Critical couplings of the finite-range well ln²(r) in two dimensions, from Birman–Schwinger traces

In the continuum in two dimensions, H = −∇² − g v(r) (ħ = 1, mass ½), with v(r) = ln²(r) for r < 1 and v = 0 beyond. Bound states with |m| = 1 appear at couplings g₁ < g₂ < …. Bound the first two from the sums Tₙ = Σⱼ gⱼ⁻ⁿ, then repeat for |m| = 2 and for |m| = 3.

Bounds are rounded outwards (lower ones down, upper ones up). Percentages come from the printed numbers.

At zero energy the radial function is r f, with f″ + 3f′/r = −g v f and f(0) = 1. It joins 1/r at r = 1 when the Jost function D(g) = f(1) + f′(1)/2 vanishes. In f = Σ(−g)ⁿfₙ, with f₀ = 1, the step from v fₙ to fₙ₊₁ turns r^p into r^(p+2)/((p + 2)(p + 4)). Logarithms follow by differentiating in p. With D = Σ(−g)ⁿdₙ, so that dₙ₊₁ = ∫₀¹ r v fₙ dr/2:

v f₀ = ln²(r)
f₁ = 7r²/64 − 3r² ln(r)/16 + r² ln²(r)/8
d₁ = 1/8 = 0.125
v f₁ = 7r² ln²(r)/64 − 3r² ln³(r)/16 + r² ln⁴(r)/8
f₂ = 703r⁴/165888 − 203r⁴ ln(r)/13824 + 13r⁴ ln²(r)/576 − 19r⁴ ln³(r)/1152 + r⁴ ln⁴(r)/192
d₂ = 7/4096 + 9/4096 + 3/2048 = 11/2048 ≈ 0.005371094
d₃ = 4169/35831808, d₄ ≈ 1.514549×10⁻⁶, d₅ ≈ 1.313335×10⁻⁸, d₆ ≈ 8.121705×10⁻¹¹

Decimals are shown rounded, and later steps use unrounded values. D is the determinant Π(1 − g/gⱼ) of a positive kernel, so T₁ = d₁, T₂ = d₁T₁ − 2d₂, and so on by Newton's identities:

T₂ = 1/64 − 11/1024 = 5/1024 ≈ 0.004882813
T₃ = 5/8192 − 11/16384 + 4169/11943936 = 215/746496 ≈ 0.0002880123
T₄ = 215/5971968 − 55/2097152 + 4169/286654464 − 7113149/1174136684544 ≈ 0.00001826094
T₅ ≈ 1.180135×10⁻⁶, T₆ ≈ 7.670481×10⁻⁸

Positivity means Tₙ^(−1/n) < g₁ < Tₙ₋₁/Tₙ. By Bonferroni's inequalities, the first zero of D cut off at order n is a lower bound for odd n and an upper one for even n. A validated node count gives 15.34458 < g₁ < 15.34459, and brackets give each printed bound's relative error, from the middle of that interval.

n | Tₙ^(−1/n) | Tₙ₋₁/Tₙ | zero at order n
1 | 8.0 (48%) | none | 8.0 (48%)
2 | 14.3 (6.8%) | 25.6 (67%) | none
3 | 15.14 (1.3%) | 17.0 (11%) | 13.6 (11%)
4 | 15.297 (0.31%) | 15.78 (2.8%) | 15.88 (3.5%)
5 | 15.332 (0.082%) | 15.48 (0.88%) | 15.303 (0.27%)
6 | 15.3413 (0.021%) | 15.386 (0.27%) | 15.3476 (0.020%)

Four traces also define a 2×2 Ritz problem, (T₁ − gT₂)(T₃ − gT₄) = (T₂ − gT₃)², or g² − 141.0290g + 1956.925 = 0. Its roots G₁ ≈ 15.6021 and G₂ ≈ 125.43 give g₁ ≤ 15.61, 1.6 times closer than T₃/T₄, and g₂ ≤ 125.5. Taking G₂⁻⁴ ≈ 4.04×10⁻⁹ out of T₄ raises that trace's bound from 15.29745 to g₁ ≥ 15.29830, which removes 1.8% of its error. Taking G₁⁻² ≈ 0.0041080 out of T₂ gives g₂ ≥ 35.9, which is 23% below the node count's g₂ ≈ 46.690.

For |m| = 2, the divisor is (p + 2)(p + 6) and D = f(1) + f′(1)/4:
v f₀ = ln²(r)
f₁ = 13r²/216 − r² ln(r)/9 + r² ln²(r)/12
d₁ = 1/16 = 0.0625
v f₁ = 13r² ln²(r)/216 − r² ln³(r)/9 + r² ln⁴(r)/12
f₂ = 2645r⁴/1769472 − 407r⁴ ln(r)/73728 + 509r⁴ ln²(r)/55296 − 17r⁴ ln³(r)/2304 + r⁴ ln⁴(r)/384
d₂ = 13/27648 + 1/1536 + 1/2048 = 89/55296 ≈ 0.001609520
d₃ = 1985/84934656, d₄ ≈ 2.197756×10⁻⁷
T₂ = 1/256 − 89/27648 = 19/27648 ≈ 0.0006872106
T₃ = 19/442368 − 89/884736 + 1985/28311552 = 353/28311552 ≈ 0.00001246841
T₄ ≈ 7.7927554×10⁻⁷ − 1.10607906×10⁻⁶ + 1.46068173×10⁻⁶ − 8.7910244×10⁻⁷ ≈ 2.547758×10⁻⁷
Then g² − 374.8107g + 15645.45 = 0, so 44.51 ≤ g₁ ≤ 47.9 and, from T₃, 66.8 ≤ g₂ ≤ 327.

For |m| = 3, the divisor is (p + 2)(p + 8) and D = f(1) + f′(1)/6:
v f₀ = ln²(r)
f₁ = 21r²/512 − 5r² ln(r)/64 + r² ln²(r)/16
d₁ = 1/24 ≈ 0.04166667
d₂ = 25/32768, d₃ ≈ 8.277591×10⁻⁶, d₄ ≈ 6.046312×10⁻⁸
T₂ = 1/576 − 25/16384 = 31/147456 ≈ 0.0002102322
T₃ = 31/3538944 − 25/786432 + 4943351/199065600000 = 5609/3110400000 ≈ 1.803305×10⁻⁶
T₄ ≈ 7.513771×10⁻⁸ − 1.6039444×10⁻⁷ + 3.4489963×10⁻⁷ − 2.4185250×10⁻⁷ ≈ 1.779040×10⁻⁸
Then g² − 741.8051g + 63375.11 = 0, so 86.5 ≤ g₁ ≤ 98.6 and, from T₃, 109 ≤ g₂ ≤ 644.

In these two cases node counts give g₁ ≈ 45.248 and 89.772, and g₂ ≈ 91.678 and 151.15, so g₂/g₁ goes from 3.04 to 2.03 and 1.68. Bargmann's 1/T₁ now falls short of g₁ by 65% and 73%, and T₂^(−1/2) by 16% and 23%. These intervals don't order the second |m| = 1 level and the first |m| = 3 level, which the node count puts at g ≈ 46.690 and 89.772.